Heisenberg network of six spins with a staggered mode

With Pauli matrices X, Y, Z, and no cut-off on the quanta, whose energy is the unit,
H = h + a†a + gV(a + a†), g = 0.4,
h = Z₁ + Z₂ + Z₃ + Z₄ + Z₅ + Z₆ + 0.25(X₁X₂ + Y₁Y₂ + Z₁Z₂ + X₁X₄ + Y₁Y₄ + Z₁Z₄ + X₁X₆ + Y₁Y₆ + Z₁Z₆ + X₂X₃ + Y₂Y₃ + Z₂Z₃ + X₂X₅ + Y₂Y₅ + Z₂Z₅ + X₂X₆ + Y₂Y₆ + Z₂Z₆ + X₃X₄ + Y₃Y₄ + Z₃Z₄ + X₃X₅ + Y₃Y₅ + Z₃Z₅ + X₃X₆ + Y₃Y₆ + Z₃Z₆ + X₄X₅ + Y₄Y₅ + Z₄Z₅ + X₅X₆ + Y₅Y₆ + Z₅Z₆),
V = Z₁ − Z₂ + Z₃ − Z₄ + Z₅ − Z₆.
Enclose the lowest energy E.

Bounds, which may include a small safety margin, are rounded outwards (lower ones down, upper ones up). Gaps come from the printed numbers.

h has the lowest level −4.250. With |A|² = A†A, dropping |a + gV|² leaves h − 0.16V² ≥ −7.918, where
V² = 6 − 2(Z₁Z₂ − Z₁Z₃ + Z₁Z₄ − Z₁Z₅ + Z₁Z₆ + Z₂Z₃ − Z₂Z₄ + Z₂Z₅ − Z₂Z₆ + Z₃Z₄ − Z₃Z₅ + Z₃Z₆ + Z₄Z₅ − Z₄Z₆ + Z₅Z₆).
The bound ignores the commutators
C = [h, V] = i(X₁Y₂ − Y₁X₂ + X₁Y₄ − Y₁X₄ + X₁Y₆ − Y₁X₆ − X₂Y₃ + Y₂X₃ − X₂Y₅ + Y₂X₅ + X₃Y₄ − Y₃X₄ + X₃Y₆ − Y₃X₆ − X₄Y₅ + Y₄X₅ + X₅Y₆ − Y₅X₆),
D = [V, C] = −4(X₁X₂ + Y₁Y₂ + X₁X₄ + Y₁Y₄ + X₁X₆ + Y₁Y₆ + X₂X₃ + Y₂Y₃ + X₂X₅ + Y₂Y₅ + X₃X₄ + Y₃Y₄ + X₃X₆ + Y₃Y₆ + X₄X₅ + Y₄Y₅ + X₅X₆ + Y₅Y₆),
C†C = 18 − 2(Z₁Z₂ + Z₁Z₄ + Z₁Z₆ + Z₂Z₃ + Z₂Z₅ + Z₃Z₄ + Z₃Z₆ + Z₄Z₅ + Z₅Z₆) + 6(X₁X₃ + Y₁Y₃ + X₁X₅ + Y₁Y₅ + X₂X₄ + Y₂Y₄ + X₂X₆ + Y₂Y₆ + X₃X₅ + Y₃Y₅ + X₄X₆ + Y₄Y₆) − 2(X₁X₂Y₃Y₄ + X₁Y₂Y₃X₄ + Y₁X₂X₃Y₄ + Y₁Y₂X₃X₄ + X₁X₂Y₃Y₆ + X₁Y₂Y₃X₆ + Y₁X₂X₃Y₆ + Y₁Y₂X₃X₆ + X₁X₂Y₄Y₅ + X₁Y₂X₄Y₅ + Y₁X₂Y₄X₅ + Y₁Y₂X₄X₅ + X₁X₂Y₅Y₆ + X₁Y₂Y₅X₆ + Y₁X₂X₅Y₆ + Y₁Y₂X₅X₆ + X₁Y₃X₄Y₆ + X₁Y₃Y₄X₆ + Y₁X₃X₄Y₆ + Y₁X₃Y₄X₆ + X₁X₄Y₅Y₆ + X₁Y₄Y₅X₆ + Y₁X₄X₅Y₆ + Y₁Y₄X₅X₆ + X₂X₃Y₄Y₅ + X₂Y₃Y₄X₅ + Y₂X₃X₄Y₅ + Y₂Y₃X₄X₅ + X₂X₃Y₅Y₆ + X₂Y₃X₅Y₆ + Y₂X₃Y₅X₆ + Y₂Y₃X₅X₆ + X₃X₄Y₅Y₆ + X₃Y₄Y₅X₆ + Y₃X₄X₅Y₆ + Y₃Y₄X₅X₆) + 4(X₁Y₂X₃Y₄ + Y₁X₂Y₃X₄ + X₁Y₂X₃Y₆ + Y₁X₂Y₃X₆ + X₁Y₂Y₄X₅ + Y₁X₂X₄Y₅ + X₁Y₂X₅Y₆ + Y₁X₂Y₅X₆ + X₁X₃Y₄Y₆ + Y₁Y₃X₄X₆ + X₁Y₄X₅Y₆ + Y₁X₄Y₅X₆ + X₂Y₃X₄Y₅ + Y₂X₃Y₄X₅ + X₂Y₃Y₅X₆ + Y₂X₃X₅Y₆ + X₃Y₄X₅Y₆ + Y₃X₄Y₅X₆).

Eigenstates have ⟨[H, Va]⟩ = ⟨(C − V)a − gV²⟩ = 0. Adding cg times this and its adjoint turns the square into |a + g(1 − c)V − gcC|², and leaves h − g²[(1 + c²)V² − c(1 − c)D + c²C†C]. Its lowest level, a lower bound on E for any c, is at least −7.861 at c = 0.03, −7.838 at 0.05, −7.828 at 0.1, −7.934 at 0.15 and −8.143 at 0.2 (near the best of eleven values tried, 20 ms in all). For c = 0.1 the operator is
h − 0.1616V² + 0.0144D − 0.0016C†C.

The adiabatic bound works with the coordinate q = (a + a†)/2 instead. The zero-point energy of an oscillator of frequency κ gives a†a ≥ (1 − κ²)q² − (1 − κ)/2, and what is left can be minimized at each q. The lowest level of h + 0.8qV is concave in q, so it lies above its chords, and its slope is at most 4.8 in size. At q = 0, ±0.4, …, ±2.8 it is at least −4.251, −4.822, −6.089, −7.897, −9.747, −11.618, −13.503, −15.396. With κ = 0.05 the worst piece is −2.193 − 4.7125q + 0.9975q² − 0.475, at q ≈ 2.362, so E ≥ −8.234. A finer and wider grid gives −8.233 at κ = 0.05, and a coherent state at q = 2.4 gives E ≤ −7.742.

Ritz gives −4.718 with 1 quantum, −5.361 with 2, −6.554 with 4, −7.519 with 8 and −7.74985 with 16. From below, E ≥ x if every 64×64 pivot Fₙ = h + n − x − (n + 1)g²VFₙ₊₁⁻¹V is positive, where a completed square shows Fₙ ≥ n/2 for large n. With that and Ritz at 41 quanta, E is in [−7.7504488, −7.7504487] (0.2 s). Relative to the shift from h's level (≈ 3.50) the gaps are 4.8% (square), 2.2% (commutator) and 14% (adiabatic).

uncertified means | h | V² | D | C†C
lowest level at c = 0 | −2.51 | 33.80 | 14.33 | 16.12
at c = 0.1 | −2.29 | 34.91 | 9.81 | 20.75
Ritz state, with ⟨a†a⟩ ≈ 5.6 | −2.18 | 35.15 | 7.75 | 35.80

As g varies, with the lower bounds on the left:
g | square | commutator (c) | adiabatic (κ) | E | coherent state
0.1 | −4.348 | −4.305 (0.2) | −4.311 (0.88) | [−4.284, −4.283] | −4.249
0.2 | −4.654 | −4.483 (0.25) | −4.586 (0.35) | [−4.398, −4.397] | −4.249
0.3 | −5.630 | −5.495 (0.15) | −5.832 (0.1) | [−5.368, −5.367] | −5.351
0.4 | −7.918 | −7.828 (0.1) | −8.233 (0.05) | [−7.751, −7.750] | −7.742
0.6 | −14.903 | −14.861 (0.03) | −15.327 (0) | [−14.829, −14.828] | −14.819
0.8 | −24.900 | −24.876 (0.02) | −25.359 (0) | [−24.860, −24.859] | −24.856